Ising diamond chain, with J₁, J₂, J₃ and h

Each cell of an infinite diamond chain has spins a, b and c, each ±1. A prime marks a spin of the previous cell. The energy is the sum over cells of w = J₁bc + J₂(ab + ac′) + J₃(ac + ab′) − h(a + b + c). Bound the least energy per cell, E₀, over all sequences, for (J₁, J₂, J₃, h) = (5, 5, −1, 1), (6, −2, −1, 2) and (3, −1, 8, 10).

A sequence is a walk v → v′ on 8 states, the last cell, and w(x) is the cost of appending x. For any function u, u(v′) − u(v) telescopes, so E₀ ≥ min [w + u(v′) − u(v)] over all steps. Any cycle's mean cost is an upper bound, and the best u reaches the minimum mean cycle.

For (5, 5, −1, 1), no step is cheaper than appending +−+ to ++−, so E₀ ≥ −5 − 10 − 2 − 1 = −18. Let fₖ(v) = min [w + fₖ₋₁(v′)], with f₀ = 0, be the least cost of k steps from v.

v | w(+++) | w(++−) | w(+−+) | w(+−−) | w(−++) | w(−+−) | w(−−+) | w(−−−) | f₁ | f₂ | f₃ | f₄
+++ | 10 | 4 | −8 | 6 | −4 | −14 | −2 | 8 | −14 | −32 | −48 | −66
++− | 0 | −6 | −18 | −4 | 6 | −4 | 8 | 18 | −18 | −34 | −52 | −68
+−+ | 12 | 6 | −6 | 8 | −6 | −16 | −4 | 6 | −16 | −34 | −50 | −68
+−− | 2 | −4 | −16 | −2 | 4 | −6 | 6 | 16 | −16 | −32 | −50 | −66
−++ | 10 | 4 | −8 | 6 | −4 | −14 | −2 | 8 | −14 | −32 | −48 | −66
−+− | 0 | −6 | −18 | −4 | 6 | −4 | 8 | 18 | −18 | −34 | −52 | −68
−−+ | 12 | 6 | −6 | 8 | −6 | −16 | −4 | 6 | −16 | −34 | −50 | −68
−−− | 2 | −4 | −16 | −2 | 4 | −6 | 6 | 16 | −16 | −32 | −50 | −66

Cutting the walk into free pieces of k steps gives E₀ ≥ min fₖ/k = −18, −17, −52/3, −17. Karp's algorithm finds the cycle (+−+ −+−), which gives E₀ ≤ −17, leaving gaps of 3.0%, 0, 1.0%, 0. Gaps are relative to the full range of the energy per cell, from the minimum to the maximum mean cycle, 33. Take u = min [fₖ + 17k] over k = 0 to 4. Then no excess Δ = w + u(v′) − u(v) + 17 is negative:

v | u | Δ(+++) | Δ(++−) | Δ(+−+) | Δ(+−−) | Δ(−++) | Δ(−+−) | Δ(−−+) | Δ(−−−)
+++ | 0 | 27 | 20 | 9 | 23 | 13 | 2 | 15 | 25
++− | −1 | 18 | 11 | 0 | 14 | 24 | 13 | 26 | 36
+−+ | 0 | 29 | 22 | 11 | 25 | 11 | 0 | 13 | 23
+−− | 0 | 19 | 12 | 1 | 15 | 21 | 10 | 23 | 33
−++ | 0 | 27 | 20 | 9 | 23 | 13 | 2 | 15 | 25
−+− | −1 | 18 | 11 | 0 | 14 | 24 | 13 | 26 | 36
−−+ | 0 | 29 | 22 | 11 | 25 | 11 | 0 | 13 | 23
−−− | 0 | 19 | 12 | 1 | 15 | 21 | 10 | 23 | 33

Δ vanishes along −+− → +−+ → −+−, which repeats (+−+ −+−), so E₀ = 2J₃ − J₁ − 2J₂ = −17. No other cycle ties. A cheapest fault, …(+−+ −+−) ++− +−+ −+− (+−+ −+−)…, pays 11 on −+− → ++−. Now vary J₂ alone. As E₀ is concave, certificates at the crossings and limits (not shown) prove the whole table.

a ground state | E₀ | range
(++− −−+) | 2J₂ − 3 | J₂ ≤ −3/2
(++−) | −6 | −3/2 ≤ J₂ ≤ −1/2
(+−+ −+−) | −7 − 2J₂ | J₂ ≥ −1/2

For (6, −2, −1, 2), no step is cheaper than appending ++− to +++, so E₀ ≥ −6 − 4 − 2 = −12.

v | w(+++) | w(++−) | w(+−+) | w(+−−) | w(−++) | w(−+−) | w(−−+) | w(−−−) | f₁ | f₂ | f₃ | f₄
+++ | −6 | −12 | −10 | 8 | 10 | 0 | −2 | 12 | −12 | −20 | −28 | −36
++− | −2 | −8 | −6 | 12 | 6 | −4 | −6 | 8 | −8 | −16 | −24 | −32
+−+ | −4 | −10 | −8 | 10 | 8 | −2 | −4 | 10 | −10 | −18 | −26 | −34
+−− | 0 | −6 | −4 | 14 | 4 | −6 | −8 | 6 | −8 | −18 | −26 | −34
−++ | −6 | −12 | −10 | 8 | 10 | 0 | −2 | 12 | −12 | −20 | −28 | −36
−+− | −2 | −8 | −6 | 12 | 6 | −4 | −6 | 8 | −8 | −16 | −24 | −32
−−+ | −4 | −10 | −8 | 10 | 8 | −2 | −4 | 10 | −10 | −18 | −26 | −34
−−− | 0 | −6 | −4 | 14 | 4 | −6 | −8 | 6 | −8 | −18 | −26 | −34

So E₀ ≥ min fₖ/k = −12, −10, −28/3, −9. Karp's algorithm finds the cycle (++−), which gives E₀ ≤ −8, leaving gaps of 18%, 9.1%, 6.1%, 4.5%. Gaps are relative to the full range, 22. Take u = min [fₖ + 8k] over k = 0 to 4. Then no excess Δ = w + u(v′) − u(v) + 8 is negative:

v | u | Δ(+++) | Δ(++−) | Δ(+−+) | Δ(+−−) | Δ(−++) | Δ(−+−) | Δ(−−+) | Δ(−−−)
+++ | −4 | 2 | 0 | 0 | 18 | 18 | 12 | 8 | 22
++− | 0 | 2 | 0 | 0 | 18 | 10 | 4 | 0 | 14
+−+ | −2 | 2 | 0 | 0 | 18 | 14 | 8 | 4 | 18
+−− | −2 | 6 | 4 | 4 | 22 | 10 | 4 | 0 | 14
−++ | −4 | 2 | 0 | 0 | 18 | 18 | 12 | 8 | 22
−+− | 0 | 2 | 0 | 0 | 18 | 10 | 4 | 0 | 14
−−+ | −2 | 2 | 0 | 0 | 18 | 14 | 8 | 4 | 18
−−− | −2 | 6 | 4 | 4 | 22 | 10 | 4 | 0 | 14

Δ vanishes along ++− → ++−, which repeats (++−), so E₀ = −J₁ − h = −8. Other cycles, such as (+−+), (++− +−+), (++− −−+) and (++− −−+ +−+), have no excess either. In all, 7 steps on 3 states lie on such cycles. The largest eigenvalue of their adjacency matrix is the root 2.4142 of x² − 2x − 1, whose logarithm, 0.881, is the residual entropy per cell. Now vary h ≥ 0 alone.

a ground state | E₀ | range
(++− −−+) | −8 | 0 ≤ h ≤ 2
(++−) | −6 − h | 2 ≤ h ≤ 3
(+++) | −3h | h ≥ 3

For (3, −1, 8, 10), no step is cheaper than appending ++− to +−+, so E₀ ≥ −3 − 2 − 16 − 10 = −31.

v | w(+++) | w(++−) | w(+−+) | w(+−−) | w(−++) | w(−+−) | w(−−+) | w(−−−) | f₁ | f₂ | f₃ | f₄
+++ | −13 | −15 | 3 | 13 | −21 | 9 | −9 | 33 | −21 | −42 | −63 | −84
++− | −11 | −13 | 5 | 15 | −23 | 7 | −11 | 31 | −23 | −44 | −65 | −86
+−+ | −29 | −31 | −13 | −3 | −5 | 25 | 7 | 49 | −31 | −54 | −75 | −96
+−− | −27 | −29 | −11 | −1 | −7 | 23 | 5 | 47 | −29 | −52 | −73 | −94
−++ | −13 | −15 | 3 | 13 | −21 | 9 | −9 | 33 | −21 | −42 | −63 | −84
−+− | −11 | −13 | 5 | 15 | −23 | 7 | −11 | 31 | −23 | −44 | −65 | −86
−−+ | −29 | −31 | −13 | −3 | −5 | 25 | 7 | 49 | −31 | −54 | −75 | −96
−−− | −27 | −29 | −11 | −1 | −7 | 23 | 5 | 47 | −29 | −52 | −73 | −94

So E₀ ≥ min fₖ/k = −31, −27, −25, −24. Karp's algorithm finds the cycle (−++), which gives E₀ ≤ −21, leaving gaps of 15%, 8.8%, 5.9%, 4.4%. Gaps are relative to the full range, 68. Take u = min [fₖ + 21k] over k = 0 to 4. Then no excess Δ = w + u(v′) − u(v) + 21 is negative:

v | u | Δ(+++) | Δ(++−) | Δ(+−+) | Δ(+−−) | Δ(−++) | Δ(−+−) | Δ(−−+) | Δ(−−−)
+++ | 0 | 8 | 4 | 12 | 24 | 0 | 28 | 0 | 44
++− | −2 | 12 | 8 | 16 | 28 | 0 | 28 | 0 | 44
+−+ | −12 | 4 | 0 | 8 | 20 | 28 | 56 | 28 | 72
+−− | −10 | 4 | 0 | 8 | 20 | 24 | 52 | 24 | 68
−++ | 0 | 8 | 4 | 12 | 24 | 0 | 28 | 0 | 44
−+− | −2 | 12 | 8 | 16 | 28 | 0 | 28 | 0 | 44
−−+ | −12 | 4 | 0 | 8 | 20 | 28 | 56 | 28 | 72
−−− | −10 | 4 | 0 | 8 | 20 | 24 | 52 | 24 | 68

Δ vanishes along −++ → −++, which repeats (−++), so E₀ = J₁ − 2J₂ − 2J₃ − h = −21. Other cycles, such as (++− −−+) and (++− −++ −−+), have no excess either. In all, 5 steps on 3 states lie on such cycles. The largest eigenvalue of their adjacency matrix is the root 1.6180 of x² − x − 1, whose logarithm, 0.481, is the residual entropy per cell. Now vary h ≥ 0 alone.

a ground state | E₀ | range
(++− −−+) | −21 | 0 ≤ h ≤ 10
(−++) | −11 − h | 10 ≤ h ≤ 14
(+++) | 17 − 3h | h ≥ 14